Contact wells on a network of wires

A network has the vertices A, B, C, D, wires of lengths AB = 1, AC = 2 and AD = 2, and one infinite lead at A, one infinite lead at B and one infinite lead at C. A continuous ψ on it has the energy ∫ψ′² − Σgᵢψ(i)², with g = (2, 3, 3/2, 1/2) at the vertices. Enclose the lowest energy E₀.

Bounds are rounded outwards (lower ones down, upper ones up). Gaps and percentages come from the rounded numbers as printed.

At fixed values v on the wells, the least ∫(ψ′² + κ²ψ²) is κv·Mv. A stretch of length L adds coth κL to M's diagonal at both ends and −1/sinh κL between them, and a half-line adds 1. So E₀ ≥ −κ² exactly when κM − diag g ≥ 0, and as no off-diagonal entry is positive it is enough that κ(Mv)ᵢ ≥ gᵢvᵢ for one positive v. Rational e^κ makes M rational.

κ = ln 6 gives (coth, 1/sinh) = (37/35, 12/35) for L = 1 and (1297/1295, 72/1295) for L = 2. With v = (1, 1, 1, 1),
  (934/259) ln 6 ≥ 2, as (Mv)₁ = 5258/1295 − 12/35 − 72/1295 − 72/1295 = 934/259
  (12/7) ln 6 ≥ 3, as (Mv)₂ = −12/35 + 72/35 = 12/7
  (72/37) ln 6 ≥ 3/2, as (Mv)₃ = −72/1295 + 2592/1295 = 72/37
  (35/37) ln 6 ≥ 1/2, as (Mv)₄ = −72/1295 + 1297/1295 = 35/37
so E₀ ≥ −ln²6 > −3.211.

κ = ln(9/2) gives (coth, 1/sinh) = (85/77, 36/77) for L = 1 and (6577/6545, 648/6545) for L = 2. With v = (1, 5, 1, 1),
  (10328/6545) ln(9/2) ≥ 2, as (Mv)₁ = 26924/6545 − 180/77 − 648/6545 − 648/6545 = 10328/6545
  (774/77) ln(9/2) ≥ 15, as (Mv)₂ = −36/77 + 810/77 = 774/77
  (162/85) ln(9/2) ≥ 3/2, as (Mv)₃ = −648/6545 + 13122/6545 = 162/85
  (77/85) ln(9/2) ≥ 1/2, as (Mv)₄ = −648/6545 + 6577/6545 = 77/85
so E₀ ≥ −ln²(9/2) > −2.263.

κ = ln 4 gives (coth, 1/sinh) = (17/15, 8/15) for L = 1 and (257/255, 32/255) for L = 2. Then v = (0, 1, 0, 0) has Mv = (−8/15, 32/15, 0, 0), and κv·Mv = (32/15) ln 4 < 3 = Σgv². So E₀ ≤ −ln²4 < −1.921.

So −2.263 ≤ E₀ ≤ −1.921, a gap of 16% of |E₀|. Numerically (uncertified) E₀ ≈ −2.1944. On the same scale the lower bounds −3.211 and −2.263 miss it by 46% and 3.1%, and the upper by 12%.